Boundary terms in a cluster bound for the Hubbard model of poly(3,4-thienylene amine)

An infinite chain of C4H3NS units is modelled by one π orbital on each of the sites A, B, C, D (carbon); E (sulfur); F (NH). Each cell's bonds, with the far end's cell offset in brackets, are of four types:
  α: A–B, C–D, with t = 2.6
  β: B–C, with t = 2.2
  γ: C–F, F–B(1), with t = 2.1
  δ: A–E, D–E, with t = 1.7
Coordination numbers are 2 for A, D, E and F, and 3 for B and C.

  H = −Σ_bonds t T_ij + Σ_sites [(U/2) q_i² + ε q_i],

with T_ij = Σ_σ (c†_iσ c_jσ + h.c.) and q_i = n_i − Z_i. Here U = 8; ε = 0, Z = 1 on A, B, C and D; ε = 0, Z = 2 on E; ε = −1, Z = 2 on F. Energies are in eV. There are n = 4/3 electrons per site, or 8 per cell, and e is the ground-state energy per site.

Take the cluster A0 B0 C0 D0 E0 F0, with sites numbered 1 to 6 in that order. Sites are named by position, so B1 is site B of cell 1. Which equalities between the means of equivalent operators raise its lower bound on e most, starting from equal weights?

Bounds are rounded outwards (lower ones down, upper ones up). Gaps and percentages come from the printed numbers.

Averaging a ground state over the lattice's symmetries keeps its energy and gives equivalent terms equal means. The equivalent sites are A ~ D and B ~ C. So if a cluster operator h has the same total coefficient, for each type of term, as one cell of H − μ Σ q_i, then 6e = ⟨h⟩, which is at least the lowest level λ of h over all sectors of particle number and Sᶻ. Each bound has its own best μ, and a cluster's means refer to a mixture of the lowest states of h with the right density. The cluster has the bonds α 12 34, β 23, γ 36, δ 15 45. Equal weights give
  h = −2.6(T_12 + T_34) − 2.2 T_23 − 4.2 T_36 − 1.7(T_15 + T_45) + 4(q_1² + q_2² + q_3² + q_4² + q_5² + q_6²) − q_6 − μ[(q_1 + q_2 + q_3 + q_4 + q_5 + q_6)],
and e ≥ −1.3841 at μ ≈ 0.00. The largest sector has 400 states. Some of the means that should agree are (uncertified)
  q_1² 0.239, q_4² 0.263;
  q_2² 0.262, q_3² 0.316;
  T_12 1.477, T_34 1.405;
  T_15 0.503, T_45 0.451;
  q_1 0.036, q_4 0.122;
  q_2 0.056, q_3 0.032.

Upper bounds come from trial states. Uncorrelated sites, filled at random so as to minimize just the on-site terms, have energy 0. A Hartree–Fock state (local spins up to 0.35, hardly any net spin) gives e ≤ −1.0089. Matrix-product states of bond dimension 16 and 40 give e ≤ −1.2523 and −1.2525. A gap is the distance from a lower bound to −1.2525, relative to the energy 1.2525 gained over the uncorrelated sites.

If operators O₁ and O₂ are equivalent in the lattice, a multiple of O₁ − O₂ may be added to h, and the best one forces ⟨O₁⟩ = ⟨O₂⟩. We write S_i for the spin at i, X_ij = Σ_σ (c†_iσ c_jσ + h.c.)(n_i,−σ − ½), Y_ij = Σ_σ (c†_iσ c_jσ + h.c.)(n_i,−σ − n_j,−σ)² and S_ij = ½ c†_i σ c_j + h.c. (σ being the Pauli matrices). For the five types of operator whose means disagree most, among simple ones on up to three orbitals, imposing just the most violated relation gives
  T_24 − T_13, with mean 0.161: e ≥ −1.3804;
  q_4 T_12 − q_1 T_34, with mean 0.149: e ≥ −1.3780;
  Y_12 − Y_34, with mean 0.147: e ≥ −1.3792;
  X_43 − X_12, with mean 0.129: e ≥ −1.3793;
  q_3² T_12 − q_2² T_34, with mean 0.111: e ≥ −1.3713.
Each step below makes such trials and keeps the best, reoptimizing all coefficients. An arrow is a translation, and ~ another symmetry.
step | O₁ | O₂ | their sites | ⟨O₁⟩, ⟨O₂⟩ before | both after | lower bound | its rise as a share of the starting gap
1 | q_3² T_12 | q_2² T_34 | C0 A0 B0 ~ B0 C0 D0 | 0.454, 0.343 | 0.408 | −1.3713 | 10%
2 | Y_12 | Y_34 | A0 B0 ~ C0 D0 | 1.362, 1.160 | 1.224 | −1.3616 | 7.4%
3 | q_2 T_15 | q_3 T_45 | B0 A0 E0 ~ C0 D0 E0 | 0.196, 0.048 | 0.099 | −1.3454 | 12%
4 | S_1·S_24 | S_4·S_13 | A0 B0 D0 ~ D0 A0 C0 | 0.352, 0.216 | 0.261 | −1.3350 | 7.9%
5 | q_2² T_35 | q_3² T_25 | B0 C0 E0 ~ C0 B0 E0 | −0.054, −0.101 | −0.079 | −1.3316 | 2.6%
6 | q_3² T_24 | q_2² T_13 | C0 B0 D0 ~ B0 A0 C0 | 0.010, −0.042 | −0.015 | −1.3300 | 1.2%
7 | q_4 T_12 | q_1 T_34 | D0 A0 B0 ~ A0 C0 D0 | 0.126, 0.038 | 0.093 | −1.3276 | 1.8%
8 | T_35 | T_25 | C0 E0 ~ B0 E0 | −0.275, −0.353 | −0.308 | −1.3237 | 3.0%
9 | q_3 | q_2 | C0 ~ B0 | 0.052, 0.019 | 0.043 | −1.3204 | 2.5%

Steps 1, 2, 3, 4, 5, 6, 7 and 8 bring in operators that h did not contain. Rounded to three decimals, the final certificate, at μ = −0.798, adds to h
  2.019(q_3² T_12 − q_2² T_34) + 0.757(Y_12 − Y_34) − 0.027(q_2 T_15 − q_3 T_45) + 0.885(S_1·S_24 − S_4·S_13) + 0.775(q_2² T_35 − q_3² T_25) + 1.313(q_3² T_24 − q_2² T_13) + 0.769(q_4 T_12 − q_1 T_34) + 0.546(T_35 − T_25) + 1.097(q_3 − q_2).
With 0, 1, 2, … electrons the lowest levels are about 43.62, 29.64, 17.56, 7.67, 0.33, −3.65, −6.31, −7.923, −7.922, −7.924, −3.87, 6.50, 19.19. The proved minimum gives e ≥ −7.9239/6 ≥ −1.3207. A separate certificate, not shown, has less rounded coefficients, and its own minimum over all particle numbers gives −1.3204.

Optimizing the weights of H's terms imposes 6 relations and gives −1.3282. Whole families, with P_ij = c†_i↑ c†_i↓ c_j↓ c_j↑ + h.c. and R_kij = c†_k↑ c†_k↓ (c_i↓ c_j↑ + c_j↓ c_i↑) + h.c., add to that:
family | more relations | lower bound | share of that gap closed
+ q_k S_i·S_j | 14 | −1.3070 | 28%
+ S_k·S_ij | 14 | −1.3075 | 27%
+ T_ij | 2 | −1.3118 | 22%
+ q_k T_ij | 14 | −1.3142 | 18%
+ R_kij | 14 | −1.3150 | 17%
+ q_k² T_ij | 14 | −1.3162 | 16%
+ X_ij | 10 | −1.3177 | 14%
+ q_k² S_i·S_j | 14 | −1.3203 | 10%
+ Y_ij | 4 | −1.3235 | 6.2%
+ S_i·S_j | 4 | −1.3245 | 4.9%
+ q_i q_j² | 10 | −1.3246 | 4.8%
+ q_i q_j | 4 | −1.3249 | 4.4%
+ P_ij | 4 | −1.3258 | 3.2%
+ q_k q_i q_j | 4 | −1.3264 | 2.4%
+ q_i² q_j² | 4 | −1.3269 | 1.7%
+ the families on up to two orbitals together | 42 | −1.3024 | 34%
+ the families on up to three orbitals together | 130 | −1.2998 | 38%
The first eight families' largest mismatches at the optimized weights are q_2 S_3·S_4 −0.005 against q_3 S_1·S_2 −0.026; S_1·S_23 0.045 against S_4·S_23 −0.029; T_24 0.054 against T_13 −0.088; q_3 T_14 0.004 against q_2 T_14 −0.034; R_214 0.027 against R_314 −0.017; q_3² T_24 0.013 against q_2² T_13 −0.043; X_24 0.103 against X_31 0.051; q_2² S_3·S_4 −0.093 against q_3² S_1·S_2 −0.114.
The last row took 5 s from a warm start, and the nine chosen relations reach 76% of its gain over their starting point.

The gap 0.0473 of the best bound splits among the terms of H by the difference of their uncertified means:
term | coefficient per site | mean in the bound | in the best trial state | part of the gap
q_i² on A and D | 4/3 | 0.2433 | 0.2414 | −0.0025
q_i² on B and C | 4/3 | 0.2929 | 0.2747 | −0.0243
q_i² on E | 2/3 | 0.1138 | 0.1070 | −0.0045
q_i² on F | 2/3 | 0.0949 | 0.0850 | −0.0066
q_i on F | −1/6 | −0.0924 | −0.0834 | −0.0015
T_ij on α bonds | −13/15 | 1.3967 | 1.4588 | −0.0538
T_ij on β bonds | −11/30 | 0.7940 | 0.7052 | 0.0326
T_ij on γ bonds | −0.7 | 0.5391 | 0.4014 | 0.0964
T_ij on δ bonds | −17/30 | 0.5123 | 0.4921 | 0.0114
These approximate parts add up to 0.0472.

Result: −1.2998 ≤ e ≤ −1.2525 eV, a gap of 3.8%. The lower bound comes from adding the families on up to three orbitals together, by a separate certificate that is not shown. The best mean-field energy found, −1.0089, is too high by 0.2436 to 0.2909.